Ground state of 29 particles with the Riesz repulsion 1/r² in a hard-walled disc

29 identical classical particles are confined to the disc ρ ≤ 1 in 2 dimensions. Each of the 406 pairs adds v = 1/r², with r the straight-line distance. Enclose the lowest energy E₀ over all configurations.

Bounds, including the cost of any other n, are rounded outwards (lower ones down, upper ones up) after allowing for numerical error, which can move even a round value. Gaps come from the printed bounds.

The tangent in r² at r = 1.44 gives v ≥ 0.9645 − 0.23257r² (rounded outwards). All points lie in a ball of squared radius 1, so Σ_pairs r² ≤ 841, and E₀ ≥ 195. A regular 29-gon at ρ = 1 has the distances 0.216, 0.43, 0.639, 0.84, 1.031, 1.21, 1.375, 1.524, 1.655, 1.767, 1.858, 1.927, 1.974, 1.997. Unrounded, they give v = 21.4, 5.41, 2.45, 1.42, 0.941, 0.683, 0.529, 0.430, 0.365, 0.320, 0.290, 0.269, 0.257, 0.251, so E₀ ≤ 1016.

The best of 600 numerical descents (one mirror line), with its particles grouped by ρ, and with distances and energies from the unrounded positions:
particles | ρ | azimuths φ (°) | nearest r | Σv within
2 | 0.194 | 123 303 | 0.388 | 6.63
8 | 0.56 to 0.6 | 11 55 100 146 191 235 280 326 | 0.4 to 0.42 | 61.99
19 | 1 | 0 19 38 57 75 94 114 132 152 171 189 208 227 246 265 284 303 322 341 | 0.33 | 285.05
Pairs between rows add 51.92 (1 with 2), 39.48 (1 with 3), 230.34 (2 with 3). The total, verified and rounded up, gives E₀ ≤ 675.41.

Let K(x, x′) = Σ_m K_m(ρ, ρ′) cos m(φ − φ′). If each K_m is a positive semidefinite form in a few functions of ρ, then Σ_ij K, with i = j included, is a sum of squares. Subtracting it and sharing the one-body terms among the pairs gives E₀ ≥ 406 min [v − 2K(x, x′) + W(x) + W(x′)] with W = −K(x, x)/28. With functions adapted to the trial configuration above, a semidefinite program picks K at sampled positions, and the minimum is then bounded rigorously on small cells that cover all positions. Its dual, the relaxed optimum, is a pair distribution that no configuration need have. The table gives its (uncertified) particle count and mean ρ in zones cut midway between the rows above. Gaps are relative to 29a|v′(a)| = 536, with a = 0.329 the median nearest distance.
functions for m = 0, 1, … | relaxed optimum | lower bound | gap | seconds
4 2 2 1 1 | 1.12 at 0.07, 0.17 at 0.59, 27.71 at 1 | 435 | 45% | 4.4
5 3 3 2 2 2 1 1 | 2.63 at 0.36, 2.47 at 0.48, 23.9 at 1 | 575.6 | 19% | 4.2
6 5 4 4 3 3 3 2 2 1 1 1 1 | 1.24 at 0.08, 7.54 at 0.55, 20.22 at 1 | 659.4 | 3.0% | 5.1
9 7 6 6 5 5 5 4 4 3 3 3 2 2 1 1 1 1 1 | 2 at 0.2, 8.01 at 0.58, 18.99 at 1 | 674.70 | 0.13% | 6.3
11 9 9 8 8 7 7 7 6 6 5 5 5 4 4 3 3 3 2 2 2 1 1 1 1 1 | 2 at 0.19, 8.01 at 0.58, 18.99 at 1 | 674.83 | 0.11% | 13

A harmonic costs nothing on a thin ring where its own sum vanishes. On the trial's largest row, the unrounded angles give Σ_ij cos m(φ − φ′) = 1×10⁻⁵, 0.01, 6×10⁻⁵, 0.0001, 3×10⁻⁵, 0.002, 7×10⁻⁶, 0.01, 0.0002, 0.0001, 0.02, 3×10⁻⁵, 0.01, 0.0002 for m = 1 to 14. Most of the best kernel's gap of 0.58 is lost in passing from sampled positions to whole cells.

The number n of particles with ρ < 0.8125 is 10 in the trial and 10.01 in the best kernel's relaxed optimum. Once n is fixed, pairs with two, one or no particles there can have separate minima. For n = 10 a new kernel gives 45 × 1.59831 + 190 × 1.6785 + 171 × 1.66142 ≥ 674.94. One more kernel is made for n = 0 to 9 together and one for n = 11 to 29 together (75 s in all), and each n takes the best bound from any kernel, the earlier ones included:
n | E, at least
0 to 7 | 684.84
8 | 681.28
9 | 677.32
10 | 674.94
11 | 677.20
12 | 681.30
13 to 29 | 685.47
Every ground state thus has n = 10, and any other n costs at least 1.7 more. In all, 674.94 ≤ E₀ ≤ 675.41, a gap of 0.088% against the tangent's 90%.